Ground state of a quantum graph with two independent loops and ten Dirichlet ends

The wires are AB, AD, BC, BL, CH, DE, EF, FG, FI, GH, IJ, JK, KL, AO, CO, DO, EO, GO, HO, IO, JO, KO, LO of length 1. On each, the Hamiltonian is −d²/dx². At an end marked O, ψ = 0. At the vertices A to L, ψ is continuous and its outgoing slopes add up to zero. Bound the lowest level λ₁.

Bounds are rounded outwards (lower ones down, upper ones up), and the tabulated energies are rounded up. Gaps come from the printed bounds.

The total length is 23, and every point has two routes to O that share no wire, so rearrangement onto an interval gives λ₁ ≥ π²/529 ≥ 0.0186.

The torsion function w solves −w″ = 1. Its vertex values, named after the vertices, obey Σ(own − neighbour's)/ℓ = Σℓ/2, summed over a vertex's wires, of lengths ℓ:

6A − 2B − 2D = 3
−2A + 6B − 2C − 2L = 3
−2B + 6C − 2H = 3
−2A + 6D − 2E = 3
−2D + 6E − 2F = 3
−2E + 6F − 2G − 2I = 3
−2F + 6G − 2H = 3
−2C − 2G + 6H = 3
−2F + 6I − 2J = 3
−2I + 6J − 2K = 3
−2J + 6K − 2L = 3
−2B − 2K + 6L = 3

So (A, B, C, D, E, F, G, H, I, J, K, L) = (228, 288, 228, 213, 228, 288, 228, 213, 225, 204, 204, 225)/122.

wire | ℓ | w, with x from the first end | maximum | ∫w | ∫w²
AB | 1 | 114/61 + 121x/122 − x²/2 | 2.3607 at x = 121/122 | 2.198 | 4.853
AD | 1 | 114/61 + 23x/61 − x²/2 | 1.940 at x = 23/61 | 1.891 | 3.577
BC | 1 | 144/61 + x/122 − x²/2 | 2.3607 at x = 1/122 | 2.198 | 4.853
BL | 1 | 144/61 − x/61 − x²/2 | 2.3607 at B | 2.186 | 4.801
CH | 1 | 114/61 + 23x/61 − x²/2 | 1.940 at x = 23/61 | 1.891 | 3.577
DE | 1 | 213/122 + 38x/61 − x²/2 | 1.940 at x = 38/61 | 1.891 | 3.577
EF | 1 | 114/61 + 121x/122 − x²/2 | 2.3607 at x = 121/122 | 2.198 | 4.853
FG | 1 | 144/61 + x/122 − x²/2 | 2.3607 at x = 1/122 | 2.198 | 4.853
FI | 1 | 144/61 − x/61 − x²/2 | 2.3607 at F | 2.186 | 4.801
GH | 1 | 114/61 + 23x/61 − x²/2 | 1.940 at x = 23/61 | 1.891 | 3.577
IJ | 1 | 225/122 + 20x/61 − x²/2 | 1.898 at x = 20/61 | 1.842 | 3.395
JK | 1 | 102/61 + x/2 − x²/2 | 1.797 at x = 1/2 | 1.755 | 3.083
KL | 1 | 102/61 + 41x/61 − x²/2 | 1.898 at x = 41/61 | 1.842 | 3.395
AO | 1 | 114/61 − 167x/122 − x²/2 | 1.869 at A | 1.018 | 1.328
CO | 1 | 114/61 − 167x/122 − x²/2 | 1.869 at C | 1.018 | 1.328
DO | 1 | 213/122 − 76x/61 − x²/2 | 1.746 at D | 0.956 | 1.170
EO | 1 | 114/61 − 167x/122 − x²/2 | 1.869 at E | 1.018 | 1.328
GO | 1 | 114/61 − 167x/122 − x²/2 | 1.869 at G | 1.018 | 1.328
HO | 1 | 213/122 − 76x/61 − x²/2 | 1.746 at H | 0.956 | 1.170
IO | 1 | 225/122 − 82x/61 − x²/2 | 1.844 at I | 1.005 | 1.296
JO | 1 | 102/61 − 143x/122 − x²/2 | 1.672 at J | 0.919 | 1.080
KO | 1 | 102/61 − 143x/122 − x²/2 | 1.672 at K | 0.919 | 1.080
LO | 1 | 225/122 − 82x/61 − x²/2 | 1.844 at L | 1.005 | 1.296

For a positive function, the least value of −w″/w is a lower bound (Barta), so λ₁ ≥ 1/max w ≥ 0.4236. As a trial state, w gives λ₁ ≤ ∫w/∫w² ≈ 36.00/65.60, at most 0.5488.

Grounding one more vertex (ψ = 0 there) gives a lowest level of at most λ₂. The new torsion function peaks at 2.208 for A, 2.217 for B, 2.208 for C, 2.062 for D, 2.208 for E, 2.217 for F, 2.208 for G, 2.062 for H, 2.271 for I, 2.236 for J, 2.236 for K and 2.271 for L. With D grounded it has A = 228/193, B = 789/386, C = 669/386, E = 228/193, F = 789/386, G = 669/386, H = 639/386, I = 663/386, J = 621/386, K = 621/386, L = 663/386 and peaks on BC and on FG, so Barta gives λ₂ ≥ 0.484.

With more digits, the energy of w is 35.999/65.602 ≈ 0.5487, and its variance is 23/65.602 − 0.5487² ≈ 0.0495. Temple's inequality needs λ₂ above that energy, so 0.484 is of no use with w. Each further step solves −v″ = w and replaces w by v. The table gives its energy and variance, and Temple's bound both with λ₂ ≥ 0.484 and with λ₂ ≥ 0.858, which an exact count of levels proves.

step | upper | variance | lower, with 0.484 | with 0.858 | smaller gap/upper | time so far
1 | 0.5488 | 0.0495 | no bound | 0.3887 | 29% | <1 ms
2 | 0.5425 | 0.00048 | no bound | 0.5409 | 0.29% | 3 ms
3 | 0.54214 | 4.9×10⁻⁵ | no bound | 0.54198 | 0.030% | 5 ms
4 | 0.5420796 | 9.7×10⁻⁶ | no bound | 0.542048 | 0.0058% | 9 ms